Ground state of a quantum graph with one independent loop and six Dirichlet ends

The wires are AB, BC, CD, CE, EF, EG, FH, GI, HI, IJ, BO, DO, DO, FO, GO, HO of length 1. On each, the Hamiltonian is −d²/dx². At an end marked O, ψ = 0. At the vertices A to J, ψ is continuous and its outgoing slopes add up to zero. Bound the lowest level λ₁.

Bounds are rounded outwards (lower ones down, upper ones up), and the tabulated energies are rounded up. Gaps come from the printed bounds.

The total length is 16, and cutting AB or IJ would isolate a part from O, so rearrangement onto an interval with one free end gives λ₁ ≥ π²/1024 ≥ 0.00963.

The torsion function w solves −w″ = 1. Its vertex values, named after the vertices, obey Σ(own − neighbour's)/ℓ = Σℓ/2, summed over a vertex's wires, of lengths ℓ:

2A − 2B = 1
−2A + 6B − 2C = 3
−2B + 6C − 2D − 2E = 3
−2C + 6D = 3
−2C + 6E − 2F − 2G = 3
−2E + 6F − 2H = 3
−2E + 6G − 2I = 3
−2F + 6H − 2I = 3
−2G − 2H + 6I − 2J = 3
−2I + 2J = 1

So (A, B, C, D, E, F, G, H, I, J) = (1965, 1629, 1914, 974, 2131, 1609, 1862, 1688, 2447, 2783)/672.

wire | ℓ | w, with x from the first end | maximum | ∫w | ∫w²
AB | 1 | 655/224 − x²/2 | 2.924 at A | 2.7574 | 7.6257
BC | 1 | 543/224 + 207x/224 − x²/2 | 2.851 at x = 207/224 | 2.7195 | 7.4120
CD | 1 | 319/112 − 151x/168 − x²/2 | 2.848 at C | 2.2321 | 5.1469
CE | 1 | 319/112 + 79x/96 − x²/2 | 3.187 at x = 79/96 | 3.0930 | 9.5768
EF | 1 | 2131/672 − 31x/112 − x²/2 | 3.171 at E | 2.8661 | 8.2660
EG | 1 | 2131/672 + 67x/672 − x²/2 | 3.176 at x = 67/672 | 3.0543 | 9.3436
FH | 1 | 1609/672 + 415x/672 − x²/2 | 2.585 at x = 415/672 | 2.5365 | 6.4362
GI | 1 | 133/48 + 307x/224 − x²/2 | 3.641 at I | 3.2894 | 10.8849
HI | 1 | 211/84 + 365x/224 − x²/2 | 3.641 at I | 3.1600 | 10.0931
IJ | 1 | 2447/672 + x − x²/2 | 4.141 at J | 3.9747 | 15.8205
BO | 1 | 543/224 − 431x/224 − x²/2 | 2.424 at B | 1.2954 | 2.1691
DO | 1 | 487/336 − 319x/336 − x²/2 | 1.449 at D | 0.8080 | 0.8294
DO | 1 | 487/336 − 319x/336 − x²/2 | 1.449 at D | 0.8080 | 0.8294
FO | 1 | 1609/672 − 1273x/672 − x²/2 | 2.394 at F | 1.2805 | 2.1188
GO | 1 | 133/48 − 109x/48 − x²/2 | 133/48 at G | 47/32 | 2.7984
HO | 1 | 211/84 − 169x/84 − x²/2 | 2.512 at H | 1.3393 | 2.3209

For a positive function, the least value of −w″/w is a lower bound (Barta), so λ₁ ≥ 1/max w ≥ 0.2414. As a trial state, w gives λ₁ ≤ ∫w/∫w² ≈ 36.6830/101.672, at most 0.3608.

A bound on λ₂ comes from the trace of the Green function. Between vertices it is the inverse R of the conductance matrix, and 672R has the lower triangle

A: 1107
B: 435 435
C: 198 198 396
D: 66 66 132 268
E: 93 93 186 62 403
F: 39 39 78 26 169 331
G: 42 42 84 28 182 98 364
H: 24 24 48 16 104 152 112 352
I: 33 33 66 22 143 125 238 232 571
J: 33 33 66 22 143 125 238 232 571 1243

Setting ψ = 0 at all vertices lowers no level, and reduces Σ1/λₙ by T = Σℓ(Rᵤᵤ + Rᵤᵥ + Rᵥᵥ)/3 = (1977 + 1029 + 796 + 985 + 903 + 949 + 835 + 1173 + 1155 + 2385 + 435 + 268 + 268 + 331 + 364 + 352)/2016 = 4735/672. It leaves the lowest levels π² and π². So 1/λ₁ ≤ T + 1/π², or λ₁ ≥ 0.1399, and 1/λ₂ ≤ T + 2/π² − 1/0.3608, or λ₂ ≥ 0.223. That fails to clear 0.3608.

Grounding one more vertex (ψ = 0 there) gives a lowest level of at most λ₂. The new torsion function peaks at 4.054 for A, 3.957 for B, 11/3 for C, 4.022 for D, 3.016 for E, 3.237 for F, 2.6044 for G, 2.753 for H, 2.714 for I and 2.814 for J. With G grounded it has A = 237/91, B = 383/182, C = 201/91, D = 225/182, E = 25/14, F = 150/91, H = 151/91, I = 333/182, J = 212/91 and peaks at A, so Barta gives λ₂ ≥ 0.383.

The energy of w is 36.6830/101.672 ≈ 0.3608, and its variance is 16/101.672 − 0.3608² ≈ 0.0272. Temple's bound is 0.3608 − 0.0272/(0.383 − 0.3608), which leaves nothing. Each further step solves −v″ = w and replaces w by v. The table gives its energy and variance, and Temple's bound both with λ₂ ≥ 0.383 and with λ₂ ≥ 0.597, which an exact count of levels proves.

step | upper | variance | lower, with 0.383 | with 0.597 | smaller gap/upper | time so far
1 | 0.3608 | 0.0272 | no bound | 0.2456 | 32% | <1 ms
2 | 0.3505 | 0.000872 | 0.3236 | 0.3469 | 1.0% | 2 ms
3 | 0.34865 | 0.000226 | 0.34207 | 0.34773 | 0.26% | 5 ms
4 | 0.34807 | 7.36×10⁻⁵ | 0.34596 | 0.34777 | 0.086% | 7 ms